Bounds on the charge dispersion of a superconducting island with Josephson energy −30 cos φ + 5 cos 2φ − 0.6 cos 3φ + 1.6 cos 4φ

A superconducting island has H = 4(n − g)² + V in units of its charging energy e²/2C, with V = −30 cos φ + 5 cos 2φ − 0.6 cos 3φ + 1.6 cos 4φ. The phase φ has period 2π, and n = −i d/dφ counts Cooper pairs, with no cut-off. The offset charge is g. V has local minima of −24.4 at φ ≈ ±0.412; a local maximum of −24.0 at φ = 0; a local maximum of 37.2 at φ = π. Bound the charge dispersion, Δ, which is the ground energy at g = ½ minus that at g = 0.

Bounds, including derived ones, are rounded outwards (lower ones down, upper ones up). The relative width of Δ's interval comes from the printed numbers.

Gauging g away makes ψ periodic at g = 0 and antiperiodic at g = ½. Let E₀ be the lowest periodic level, and E₊ and E₋ the lowest even and odd antiperiodic ones, so that Δ = min(E₊, E₋) − E₀. In z = cos φ, V = 12.8z⁴ − 2.4z³ − 2.8z² − 28.2z − 3.4. Each of these states has the sign of a known function G, so μₜ = ∫zᵗ Gψ dφ are moments of a positive measure (Handy and Bessis). Write (H − E)Gh = GR, with primes for d/dz. Then ∫GRψ = 0 for h = zᵗ is their recursion, and their Hankel minors are nonnegative.
For E₀, with G = 1 and μ₀ = 1:
  R = (4z² − 4)h″ + 4zh′ + (12.8z⁴ − 2.4z³ − 2.8z² − 28.2z − 3.4 − E)h
  12.8μₜ₊₄ − 2.4μₜ₊₃ − 2.8μₜ₊₂ − 28.2μₜ₊₁ + [0.2(20t² − 17) − E]μₜ − 4t(t − 1)μₜ₋₂ = 0
  μ₄ = (17 + 5E + 141μ₁ + 14μ₂ + 12μ₃)/64
  μ₅ = (51 + 15E + 375μ₁ + 80Eμ₁ + 2298μ₂ + 260μ₃)/1024
  μ₆ = (11345 + 325E + 9021μ₁ + 240Eμ₁ − 8450μ₂ + 1280Eμ₂ + 37548μ₃)/16384
  μ₂μ₄ − μ₃² = (17μ₂ + 5Eμ₂ + 141μ₁μ₂ + 14μ₂² + 12μ₂μ₃ − 64μ₃²)/64 ≥ 0
For E₊, with G = cos(φ/2) and μ₀ = 1:
  R = (4z² − 4)h″ + (8z − 4)h′ + (12.8z⁴ − 2.4z³ − 2.8z² − 28.2z − 2.4 − E)h
  12.8μₜ₊₄ − 2.4μₜ₊₃ − 2.8μₜ₊₂ − 28.2μₜ₊₁ + [0.8(5t² + 5t − 3) − E]μₜ − 4tμₜ₋₁ − 4t(t − 1)μₜ₋₂ = 0
  μ₄ = (12 + 5E + 141μ₁ + 14μ₂ + 12μ₃)/64
  μ₅ = (356 + 15E − 25μ₁ + 80Eμ₁ + 2298μ₂ + 260μ₃)/1024
  μ₆ = (11980 + 325E + 18061μ₁ + 240Eμ₁ − 19970μ₂ + 1280Eμ₂ + 37548μ₃)/16384
  μ₂μ₄ − μ₃² = (12μ₂ + 5Eμ₂ + 141μ₁μ₂ + 14μ₂² + 12μ₂μ₃ − 64μ₃²)/64 ≥ 0
For E₋, with G = sin(φ/2) and μ₀ = 1:
  R = (4z² − 4)h″ + (8z + 4)h′ + (12.8z⁴ − 2.4z³ − 2.8z² − 28.2z − 2.4 − E)h
  12.8μₜ₊₄ − 2.4μₜ₊₃ − 2.8μₜ₊₂ − 28.2μₜ₊₁ + [0.8(5t² + 5t − 3) − E]μₜ + 4tμₜ₋₁ − 4t(t − 1)μₜ₋₂ = 0
  μ₄ = (12 + 5E + 141μ₁ + 14μ₂ + 12μ₃)/64
  μ₅ = (−284 + 15E − 25μ₁ + 80Eμ₁ + 2298μ₂ + 260μ₃)/1024
  μ₆ = (10060 + 325E − 2419μ₁ + 240Eμ₁ − 19970μ₂ + 1280Eμ₂ + 37548μ₃)/16384
  μ₂μ₄ − μ₃² = (12μ₂ + 5Eμ₂ + 141μ₁μ₂ + 14μ₂² + 12μ₂μ₃ − 64μ₃²)/64 ≥ 0

An h with R > 0 contradicts this, and so excludes E. For G = 1 and E = −18,
  h = −z² − 1.5z
  h′ = −2z − 1.5
  h″ = −2
  R = −12.8z⁶ − 16.8z⁵ + 6.4z⁴ + 32.4z³ + 11.7z² − 27.9z + 8
R is positive for −1 < z < 1, with minimum 0.61 at z ≈ 0.453. Here h changes sign at z = 0. Kept only where h < 0, so that hR < 0, the test function is a trial state of energy below E, so E₀ < −18.
For G = cos(φ/2) and E = −21.5,
  h = z² + 3z + 3
  h′ = 2z + 3
  h″ = 2
  R = 12.8z⁶ + 36z⁵ + 28.4z⁴ − 43.8z³ − 49.9z² − 11.3z + 37.3
R is positive for −1 < z < 1, with minimum 0.33 at z ≈ 0.838. As h > 0 too, the local energy E + R/h exceeds E, and E₊ > −21.5 (Barta).
The table has the best bounds found as more moments are used, each with an exactly checked h. Diagonalization guides the search for E.

moments up to | E₀ | E₊ | E₋ | Δ | seconds
z⁴ | [−24.5, 37.5] | [−23.5, 38.3] | [−23.5, 38.5] | ≤ 62.8 | 0.07
z⁶ | [−21.0, −18.7] | [−21.1, −18.7] | [−11.0, −4.4] | ≤ 2.3 | 0.07
z⁸ | [−20.36, −19.45] | [−20.19, −19.68] | [−9.7, −7.8] | ≤ 0.68 | 0.08
z¹⁰ | [−19.908, −19.891] | [−19.908, −19.889] | [−9.052, −8.968] | ≤ 0.019 | 0.1
z¹² | [−19.9017, −19.8962] | [−19.9001, −19.8975] | [−9.016, −9.0064] | ≤ 0.0042 | 0.1
z¹⁶ | [−19.899043, −19.899030] | [−19.8989444, −19.8989394] | [−9.010540, −9.010520] | [0.0000856, 0.0001036] | 0.2
z²⁰ | [−19.899036229, −19.899036215] | [−19.8989417451, −19.8989417399] | [−9.010530599, −9.010530579] | [0.0000944699, 0.0000944891] | 0.3

The last interval for Δ has a width of 2.0×10⁻⁴ times its midpoint. At g = ½ the ground state is even about φ = 0 in this gauge, and the first excitation energy lies in [10.8884111409, 10.8884111661].

The same method gives Δ as the capacitance is scaled, with V and the unit of energy kept. The factors 2 and 3 were not tried, as diagonalization gives too small a Δ there.

factor | Δ
0.5 | [0.0063873, 0.0063924]
1 | [0.0000944699, 0.0000944891]